The zero-point energy of springs on a graph of six sites and nine bonds

Each site has a position x and a momentum p = −i∂/∂x. Enclose the lowest eigenvalue E₀ of
  (a) 2H = Σ pᵢ² + 4x₁² + 4x₂² + 4x₃² + 4x₄² + 4x₅² + 4x₆² + 3(x₁ − x₂)² + 3(x₂ − x₃)² + 3(x₂ − x₄)² + 3(x₂ − x₅)² + 3(x₃ − x₄)² + 3(x₃ − x₅)² + 3(x₄ − x₅)² + 3(x₄ − x₆)² + 3(x₅ − x₆)²
  (b) 2H = Σ pᵢ² + x₁² + 4x₂² + 2x₃² + x₄² + x₅² + x₆² + (x₁ − x₂)² + 2(x₂ − x₃)² + (x₂ − x₄)² + (x₂ − x₅)² + (x₃ − x₄)² + (x₃ − x₅)² + (x₄ − x₅)² + (x₄ − x₆)² + (x₅ − x₆)²

Bounds are rounded outwards (lower ones down, upper ones up), and the rounded matrix W has its diagonal lowered where the proof needs it. Percentages come from the rounded numbers as printed.

(a) The potential is xᵀKx/2, with K = [[7, −3, 0, 0, 0, 0], [−3, 16, −3, −3, −3, 0], [0, −3, 13, −3, −3, 0], [0, −3, −3, 16, −3, −3], [0, −3, −3, −3, 16, −3], [0, 0, 0, −3, −3, 10]]. Dropping the springs gives E₀ ≥ 6, and a product of Gaussians gives E₀ ≤ ½Σ√Kᵢᵢ = 6 + √7/2 + √10/2 + √13/2 ≤ 10.7068. The exact answer is ½ tr √K, so let W be a rounded, symmetric √K. With A = ∇ + Wx and R = K − W², 2H = A†·A + ΣWᵢᵢ + xᵀRx. If R is diagonally dominant then R ⪰ 0, and ½ tr W is a lower bound. The energy of the state exp(−xᵀWx/2) exceeds that by ¼ tr(RW⁻¹), which is at most (tr R)/(4w) if W ⪰ w > 0.

Keeping only the diagonal and the bonds, take W = [[2.4, −0.5, 0, 0, 0, 0], [−0.5, 3.6, −0.5, −0.4, −0.4, 0], [0, −0.5, 3.3, −0.5, −0.5, 0], [0, −0.4, −0.5, 3.7, −0.5, −0.5], [0, −0.4, −0.5, −0.5, 3.7, −0.5], [0, 0, 0, −0.5, −0.5, 2.9]].
Then R = [[0.99, 0, −0.25, −0.2, −0.2, 0], [0, 2.22, 0.05, −0.53, −0.53, −0.4], [−0.25, 0.05, 1.36, 0.05, 0.05, −0.5], [−0.2, −0.53, 0.05, 1.4, 0.04, 0.05], [−0.2, −0.53, 0.05, 0.04, 1.4, 0.05], [0, −0.4, −0.5, 0.05, 0.05, 1.09]], whose diagonal dominates by 0.34, 0.71, 0.46, 0.53, 0.53, 0.09. So E₀ ≥ 9.8. Gershgorin's discs give w = 1.8, and E₀ ≤ 9.8 + 8.46/(4·1.8) = 10.975, which does not improve on the earlier upper bound.

Take W = [[2.5, −0.45, −0.05, −0.05, −0.05, 0], [−0.45, 3.8, −0.45, −0.45, −0.45, −0.05], [−0.05, −0.45, 3.4, −0.45, −0.45, −0.05], [−0.05, −0.45, −0.45, 3.8, −0.45, −0.45], [−0.05, −0.45, −0.45, −0.45, 3.8, −0.45], [0, −0.05, −0.05, −0.45, −0.45, 2.95]].
Then R = [[0.54, −0.2325, 0.0475, 0.0675, 0.0675, −0.07], [−0.2325, 0.7475, −0.19, −0.03, −0.03, −0.09], [0.0475, −0.19, 0.8275, −0.19, −0.19, −0.11], [0.0675, −0.03, −0.19, 0.7475, −0.19, −0.21], [0.0675, −0.03, −0.19, −0.19, 0.7475, −0.21], [−0.07, −0.09, −0.11, −0.21, −0.21, 0.8875]], whose diagonal dominates by 0.055, 0.175, 0.1, 0.06, 0.06, 0.1975. So E₀ ≥ 10.125. Gershgorin's discs give w = 1.9, and E₀ ≤ 10.125 + 4.4975/(4·1.9) ≤ 10.7168, which does not improve on the earlier upper bound.

Hence 10.125 ≤ E₀ ≤ 10.7068, a gap of 12% of the upper bound on what the springs add (10.7068 − 6 = 4.7068). Numerically (uncertified) E₀ ≈ 10.4406, so the lower bound has 54% of the slack.

(b) Now K = [[2, −1, 0, 0, 0, 0], [−1, 9, −2, −1, −1, 0], [0, −2, 6, −1, −1, 0], [0, −1, −1, 5, −1, −1], [0, −1, −1, −1, 5, −1], [0, 0, 0, −1, −1, 3]]. Without springs, E₀ ≥ 3 + √2/2 ≥ 3.7071, and a product of Gaussians gives E₀ ≤ ½Σ√Kᵢᵢ = 3/2 + √2/2 + √3/2 + √5 + √6/2 ≤ 6.5340.

Take W = [[1.2, −0.2, 0, 0, 0, 0], [−0.2, 2.8, −0.4, −0.2, −0.2, 0], [0, −0.4, 2.2, −0.3, −0.3, 0], [0, −0.2, −0.3, 2, −0.3, −0.3], [0, −0.2, −0.3, −0.3, 2, −0.3], [0, 0, 0, −0.3, −0.3, 1.5]].
Then R = [[0.52, −0.2, −0.08, −0.04, −0.04, 0], [−0.2, 0.88, −0.12, −0.22, −0.22, −0.12], [−0.08, −0.12, 0.82, 0.09, 0.09, −0.18], [−0.04, −0.22, 0.09, 0.69, −0.02, −0.04], [−0.04, −0.22, 0.09, −0.02, 0.69, −0.04], [0, −0.12, −0.18, −0.04, −0.04, 0.57]], whose diagonal dominates by 0.16, 0, 0.26, 0.28, 0.28, 0.19. So E₀ ≥ 5.85. Gershgorin's discs give w = 0.9, and E₀ ≤ 5.85 + 4.17/(4·0.9) = 841/120 ≤ 7.0084, which does not improve on the earlier upper bound.

Take W = [[1.25, −0.25, −0.05, 0, 0, 0], [−0.25, 2.85, −0.4, −0.25, −0.25, −0.05], [−0.05, −0.4, 2.3, −0.25, −0.25, −0.05], [0, −0.25, −0.25, 2.1, −0.3, −0.3], [0, −0.25, −0.25, −0.3, 2.1, −0.3], [0, −0.05, −0.05, −0.3, −0.3, 1.6]].
Then R = [[0.3725, 0.005, 0.0775, −0.075, −0.075, −0.015], [0.005, 0.5275, −0.08, 0.0475, 0.0475, 0.0525], [0.0775, −0.08, 0.42, −0.09, −0.09, 0.025], [−0.075, 0.0475, −0.09, 0.285, 0.045, −0.005], [−0.075, 0.0475, −0.09, 0.045, 0.285, −0.005], [−0.015, 0.0525, 0.025, −0.005, −0.005, 0.255]], whose diagonal dominates by 0.125, 0.295, 0.0575, 0.0225, 0.0225, 0.1525. So E₀ ≥ 6.1. Gershgorin's discs give w = 0.9, and E₀ ≤ 6.1 + 2.145/(4·0.9) = 1607/240 ≤ 6.6959, which does not improve on the earlier upper bound.

Hence 6.1 ≤ E₀ ≤ 6.5340, a gap of 15% of the upper bound on what the springs add (6.534 − 3.7071 = 2.8269). Numerically E₀ ≈ 6.3797, so the lower bound has 64% of the slack.